C⁵⁺ beside a point charge of −1 at a separation of 0.6, lowest π state: a two-sided bound from Temple's inequality, and the terms that raise the lower bound

An electron moves around two fixed point charges on the z axis: A, of charge 6, at z = −0.3, and B, of charge −1, at z = 0.3. Its distances are a from A and b from B. E is the lowest level with angular momentum 1 about the z axis. In atomic units, without the constant Coulomb energy between A and B,
  H = −∇²/2 + V, with V = 1/b − 6/a.
The task is to bound E from both sides, without a basis set. Proved bounds are rounded outwards at each step, starting from unrounded values. The window and the final percentages come from the printed energies, and a number after “at most” is rounded up.

The configurations are |a − b| ≤ 0.6 ≤ a + b. Let c = (a² + b² − 0.36)/(2ab), the cosine of the angle between the directions to A and B. The lowest state is unique and has no nodes beyond those that its symmetry forces, so it is χ times a function of a and b, where χ = x + iy. As ∇²χ = 0, ∇²(χf) = χΔf, where Δf = ∇²f + 2∇χ·∇f/χ. Then
  |∇a|² = 1, |∇b|² = 1, ∇a·∇b = c, Δa = 4/a, Δb = 4/b.

Let E₁ be the next level among states of this form, or the start of their continuum if there is none. On these states (H − E)(H − E₁) ≥ 0, as no level lies between. For a trial state with mean ⟨H⟩ < E₁ and variance σ² = ⟨H²⟩ − ⟨H⟩², that gives
  ⟨H⟩ − σ²/(E₁ − ⟨H⟩) ≤ E ≤ ⟨H⟩ (Temple's inequality).
E₁ may be replaced by a proved lower bound that is still above ⟨H⟩, but not by a variational estimate, which is too high. So first bound E₁ from below.

Leaving out the nonnegative term 1/b can only lower each level. What is left is K = −∇²/2 − 6/a. This is hydrogen-like, with levels −18/n², and among all states with this angular momentum about the axis there is one with n = 2 below those with n = 3. This proves E₁ ≥ −2.

So use E₁ ≥ −2. Now take ψ = χP exp(−S). For any function g,
  H(χg exp(−S)) = χ(Wg + ∇S·∇g − Δg/2) exp(−S), with W = V + ΔS/2 − |∇S|²/2.
The variance is the mean square of Hψ/ψ − ⟨H⟩, the deviation of the local energy. Each round shows how much of it lies in a few regions, but chooses its term by scanning a fixed list of 19 terms for P and 3 for S, with S limited to three terms in all. A constant in a denominator is tried at two values, and the better is used. Terms are ranked by the lower bound that they give. The best term, one of the next four, the one with the lowest ⟨H⟩ and a few drawn at random are shortlisted and optimized more thoroughly, and the best of them is kept. A large variational calculation, which is no part of the proof, is done first to set the regions and the constants, to measure gains and to judge when to stop.
The tables below are only computed. Those of the shortlists use unrounded values, and leave out near-ties with the best. For each state that is kept, P is optimized again after S is rounded, and ⟨H⟩ and σ² are enclosed by quadrature with rigorous error bounds.

Start with S = 3.02a − 0.3b and P = 1. The local energy is
  W = 0.04/a + 0.4/b − 4.6052 + 0.906c,
so its mean and variance follow from those of its terms, which are shown rounded:
  term | mean | covariances with the terms so far
  1/a | 1.392132 | 0.6694
  1/b | 1.036542 | 0.2036, 0.1953
  c | 0.785790 | −0.1172, −0.08087, 0.04561
Then ⟨H⟩ ≈ −3.422972 and σ² ≤ 0.00917. Temple's correction is at most 0.00917/1.42 ≤ 0.00646, which proves −3.42944 ≤ E ≤ −3.42297.

Round 1. Of four regions, which may overlap, those with the most variance are:
  region | probability | share of σ² | mean deviation there
  a < 0.4 | 8% | 32% | −0.04
  b < 0.3 | under 0.5% | 19% | 0.60
  c < 0.5 | 9% | 42% | −0.08
With S = αa + βb, some shortlisted terms for P have these values of ∇S·∇g − Δg/2:
  g = 1/(1 + a + b): 2/(a(1 + a + b)²) + 2/(b(1 + a + b)²) − α(1 + c)/(1 + a + b)² − β(1 + c)/(1 + a + b)² − 2(1 + c)/(1 + a + b)³
With all the parameters optimized again for each shortlisted term:
  term | its coefficient | ⟨H⟩ | σ² | lower bound
  1/(1 + a + b) in P | 0.21 | −3.423477 | 0.00671 | −3.42819
  (a − b)² in S | 0.095 | −3.423104 | 0.00318 | −3.42534
Keep (a − b)² in S, although 1/(1 + a + b) in P gives a lower ⟨H⟩. Rounded, S = 3.074a − 0.34b + 0.094(a − b)² and P = 1.
Then ⟨H⟩ ≈ −3.423011 and σ² ≤ 0.00333. Temple's correction is at most 0.00333/1.42 ≤ 0.00235, which proves −3.42537 ≤ E ≤ −3.42301.

Round 2. Of four regions, which may overlap, those with the most variance are:
  region | probability | share of σ² | mean deviation there
  a < 0.4 | 8% | 21% | 0.010
  a > 1.5 | 8% | 28% | −0.10
  c < 0.5 | 9% | 19% | −0.007
With S = αa + βb + γ(a − b)², some shortlisted terms for P have these values of ∇S·∇g − Δg/2:
  g = (a − b)⁶: −12(a − b)⁵/a + 12(a − b)⁵/b + 30(a − b)⁴(c − 1) + 6α(1 − c)(a − b)⁵ + 6β(a − b)⁵(c − 1) + 24γ(1 − c)(a − b)⁶
  g = 1/(1 + a + b): 2/(a(1 + a + b)²) + 2/(b(1 + a + b)²) − α(1 + c)/(1 + a + b)² − β(1 + c)/(1 + a + b)² − 2(1 + c)/(1 + a + b)³
  g = 1/(2 + b)²: 4/(b(2 + b)³) − 2β/(2 + b)³ + 4γ(1 − c)(a − b)/(2 + b)³ − 2αc/(2 + b)³ − 3/(2 + b)⁴
  g = 1/(2 + a): 2/(a(2 + a)²) − α/(2 + a)² + 2γ(a − b)(c − 1)/(2 + a)² − βc/(2 + a)² − 1/(2 + a)³
  g = b: −2/b + β + 2γ(a − b)(c − 1) + αc
With all the parameters optimized again for each shortlisted term:
  term | its coefficient | ⟨H⟩ | σ² | lower bound
  (a − b)⁶ in P | 0.057 | −3.4231055 | 0.00312 | −3.42530
  1/(1 + a + b) in P | 0.21 | −3.4239097 | 2.22×10⁻⁴ | −3.424066
  1/(2 + b)² in P | 0.99 | −3.4237296 | 0.00117 | −3.424548
  a(a − b)² in P | −0.036 | −3.4231111 | 0.00303 | −3.42524
  1/(2 + a) in P | 1.3 | −3.4237918 | 7.82×10⁻⁴ | −3.424341
  b in P | no gain (meaning under about 1% of what is left to gain)
Keep 1/(1 + a + b) in P. Rounded, S = 3.032a − 0.384b + 0.097(a − b)² and P = 1 + 0.21/(1 + a + b).
Then ⟨H⟩ ≈ −3.4239094 and σ² ≤ 2.23×10⁻⁴. Temple's correction is at most 2.23×10⁻⁴/1.42 ≤ 1.58×10⁻⁴, which proves −3.424068 ≤ E ≤ −3.423909.

Round 3. Of four regions, which may overlap, those with the most variance are:
  region | probability | share of σ² | mean deviation there
  a < 0.4 | 8% | 23% | 0.004
  b < 0.3 | under 0.5% | 30% | 0.06
  c < 0.5 | 9% | 42% | −0.003
With S = αa + βb + γ(a − b)², some shortlisted terms for P have these values of ∇S·∇g − Δg/2:
  g = (a + b)³: −6(a + b)²/a − 6(a + b)²/b − 6(1 + c)(a + b) + 3α(1 + c)(a + b)² + 3β(1 + c)(a + b)²
  g = b²: −5 + 2βb + 4γb(a − b)(c − 1) + 2αbc
With all the parameters optimized again for each shortlisted term:
  term | its coefficient | ⟨H⟩ | σ² | lower bound
  (a + b)³ in P | 0.00013 | −3.4239116 | 2.16×10⁻⁴ | −3.424063
  1/(2 + a) in P | 0.12 | −3.4239107 | 2.14×10⁻⁴ | −3.424061
  (a − b)⁶ in P | 0.057 | −3.4239114 | 1.74×10⁻⁴ | −3.424034
  a(a − b)² in P | −0.029 | −3.4239034 | 1.58×10⁻⁴ | −3.424014
  b² in P | no gain
Keep a(a − b)² in P, although (a + b)³ in P gives a lower ⟨H⟩. Rounded, S = 3.028a − 0.382b + 0.09(a − b)² and P = 1 + 0.21/(1 + a + b) − 0.03a(a − b)².
Then ⟨H⟩ ≈ −3.4239020 and σ² ≤ 1.62×10⁻⁴. Temple's correction is at most 1.62×10⁻⁴/1.42 ≤ 1.15×10⁻⁴, which proves −3.424018 ≤ E ≤ −3.423902.

Round 4. Of four regions, which may overlap, those with the most variance are:
  region | probability | share of σ² | mean deviation there
  a < 0.4 | 8% | 13% | 0.003
  b < 0.3 | under 0.5% | 28% | 0.06
  c < 0.5 | 9% | 32% | −0.001
With S = αa + βb + γ(a − b)², some shortlisted terms for P have these values of ∇S·∇g − Δg/2:
  g = 1/(2 + b): 2/(b(2 + b)²) − β/(2 + b)² + 2γ(1 − c)(a − b)/(2 + b)² − αc/(2 + b)² − 1/(2 + b)³
  g = 1/(0.5 + a): 2/(a(0.5 + a)²) − α/(0.5 + a)² + 2γ(a − b)(c − 1)/(0.5 + a)² − βc/(0.5 + a)² − 1/(0.5 + a)³
  g = a²: −5 + 2αa + 4γa(1 − c)(a − b) + 2βac
With all the parameters optimized again for each shortlisted term:
  term | its coefficient | ⟨H⟩ | σ² | lower bound
  (a − b)²/(a + b) in P | −0.024 | −3.42390444 | 1.01×10⁻⁴ | −3.4239755
  1/(2 + b) in P | 0.13 | −3.42390712 | 1.49×10⁻⁴ | −3.4240114
  b in P | 0.051 | −3.42390233 | 1.55×10⁻⁴ | −3.4240110
  (a − b)⁶ in P | 0.033 | −3.42390675 | 1.40×10⁻⁴ | −3.4240053
  b(a − b)² in P | 0.039 | −3.42391618 | 1.46×10⁻⁵ | −3.4239264
  1/(0.5 + a) in P | −0.0083 | −3.42390412 | 1.45×10⁻⁴ | −3.4240059
  a² in P | no gain
Keep b(a − b)² in P. Rounded, S = 3.029a − 0.38b + 0.112(a − b)² and P = 1 + 0.208/(1 + a + b) − 0.039a(a − b)² + 0.038b(a − b)².
Then ⟨H⟩ ≈ −3.42391557 and σ² ≤ 1.57×10⁻⁵. Temple's correction is at most 1.57×10⁻⁵/1.42 ≤ 1.11×10⁻⁵, which proves −3.4239267 ≤ E ≤ −3.4239155.
The last table's best bound is within the search's tolerance of the large calculation's E, so stop here.

The window is 1.1×10⁻⁵ wide, at most 3.3×10⁻⁶ of the binding energy below the continuum for this symmetry at 0. The large variational calculation gives E ≈ −3.4239194 and E₁ ≤ −1.45 (computed). So 65% of the window lies below E, and a better bound on E₁ could cut Temple's correction by at most 28%.